Is there a gap in a qutrit chain with the moves 10 ↔ 20, 11 ↔ 22 and 12 ↔ 21?

Each site of an infinite chain has the states |0⟩, |1⟩, |2⟩, and H = Σhᵢ, where hᵢ acts on 2 consecutive sites as P₁ + P₂ + P₃, with orthogonal projectors on
P₁: |10⟩ − 3|20⟩
P₂: 3|11⟩ − |22⟩
P₃: |12⟩ − |21⟩
Bound Δ, the infimum of the positive spectrum over all finite defects and domain walls between zero-energy states.

All bounds are rounded outwards (lower ones down, upper ones up). The percentage width comes from the printed bounds.

The moves conserve the count N(1) + N(2). Up to period 3, the repeating pattern on which no term acts is 0.

Upper bounds. H maps a finite defect in such patterns only to other shapes and positions of it, and any positive level among these is at least Δ. A search of hundreds of defects for low levels gave these examples:
- …000 1 000… and …000 2 000… form a closed class, which stays in place. On it 10H = [[1,−3], [−3,9]]. Here there is 1 zero mode, and the next level is 1.
- …000 11 000…, …000 22 000…, …000 12 000… and …000 21 000… form a closed class, which stays in place. On it 10H = [[10,−3,−3,0], [−3,10,0,−3], [−3,0,14,−5], [0,−3,−5,6]]. Here the lowest level is at most 0.192281, a root of 500x⁴ − 2000x³ + 2660x² − 1320x + 169.

On 3 sites, h₁+h₂ splits the strings on which it acts into connected classes:
010 020 (and 5 more with this spectrum): [[1,−3], [−3,9]]/10, eigenvalues 0, 1
110 120 210 220: [[10,−3,0,−3], [−3,14,−5,0], [0,−5,6,−3], [−3,0,−3,10]]/10, characteristic polynomial 500x⁴ − 2000x³ + 2660x² − 1320x + 169, eigenvalues 0.192, 0.834, 1.17, 1.81
111 122 212 221 (and 1 more with this spectrum): [[18,−3,0,−3], [−3,6,−5,0], [0,−5,10,−5], [−3,0,−5,6]]/10, eigenvalues 0, 3/5, 7/5, 2

A short certificate, checked exactly, is M = {h₁,h₂} + ΣᵢΣ_P aᵢ(P) Pᵢ ≥ 0, where h = ΣP:
projector | a₁, a₂ | 1 − Σa
P₁ | 0.01, 0.93 | 0.06
P₂ | 0.7, 0.24 | 0.06
P₃ | 0.71, 0.23 | 0.06
The anticommutators have total weight 1 at distance 1, as in H², and farther terms commute and have products ≥ 0. So the translates of M add up to at most H² − 0.06H, and Δ ≥ 0.06. On each class of connected states on which a term acts, M is
010 020: [[93,−279], [−279,837]]/1000, eigenvalues 0, 93/100
011 022: [[27,−9], [−9,3]]/125, eigenvalues 0, 6/25
012 021: [[23,−23], [−23,23]]/200, eigenvalues 0, 23/100
100 200 (and 2 more with this spectrum): [[1,−3], [−3,9]]/1000, eigenvalues 0, 1/100
110 120 210 220: [[903,−699,240,−510], [−699,2092,−855,240], [240,−855,548,−459], [−510,240,−459,1087]]/1000, eigenvalues 0.000661, 0.522, 1.17, 2.94
111 122 212 221: [[2466,−492,300,−630], [−492,479,−655,340], [300,−655,970,−415], [−630,340,−415,285]]/1000, eigenvalues 0, 0.00273, 1.26, 2.94
112 121 211 222: [[1645,−815,340,−390], [−815,970,−1055,300], [340,−1055,1471,−252], [−390,300,−252,114]]/1000, eigenvalues 0, 0.00424, 1.26, 2.94

Lower bounds. Let εₘ be the least nonzero level of m consecutive terms with open ends. Terms more than 1 apart commute, so their products are ≥ 0, and ‖h‖ ≤ 1. Squaring the block and adding its translates, as Knabe did, then gives Δ ≥ (mεₘ − 1)/(m − 1). Gosset and Mozgunov's weights j(m + 1 − j) on the terms give (ε₇ − 1/12) at m = 7. More flexibly, a semidefinite program makes Σᵢⱼhᵢhⱼ/(m − |i − j|) − γΣhᵢ/m + Y⊗1 − 1⊗Y ≥ 0 on the block, where Y acts on the excited states of m − 1 terms, within each class of strings that they connect. Over all translates Y cancels and only distant products are missing, so H² ≥ γH and Δ ≥ γ.
m | largest matrix | εₘ ≥ | in the class of | Knabe | Gosset–Mozgunov | unknowns in Y | γ | seconds
2 | 4 | 0.1922 | 110 | none | none | 3 | 0.0702 | 0.03
3 | 8 | 0.1922 | 0110 | none | none | 28 | 0.192280 | 0.07
4 | 16 | 0.1922 | 00110 | none | none | – | not run | 0.03
5 | 32 | 0.1922 | 000110 | none | 0.0539 | – | not run | 0.07
6 | 64 | 0.1922 | 0000110 | 0.0306 | 0.0882 | – | not run | 0.1
7 | 128 | 0.1922 | 00000110 | 0.0575 | 0.108 | – | not run | 0.5

What mattered at m = 3. Each version of that inequality is limited by a worst block state (uncertified), whose products at distance 0, 1, … add up to about the best γ, in units of its energy. With Y = 0 it has 37, 50, 13% of its energy on successive terms (averaged over degenerate states), whereas Y forces equal shares.
version | % of its energy in the leading parts of h | products by distance | γ
Y = 0 | P₁: 50, P₃: 38, P₂: 12 | 1.000, −1.212, ≈0 | none
no products beyond distance 1 | P₃: 43, P₁: 37, P₂: 20 | 1.0000, −0.9230 | 0.0770
full | P₁: 50, P₃: 38, P₂: 12 | 1.000, −0.808, ≈0 | 0.192280

So 0.192280 ≤ Δ ≤ 0.192281, a width of under 0.001% of the upper bound.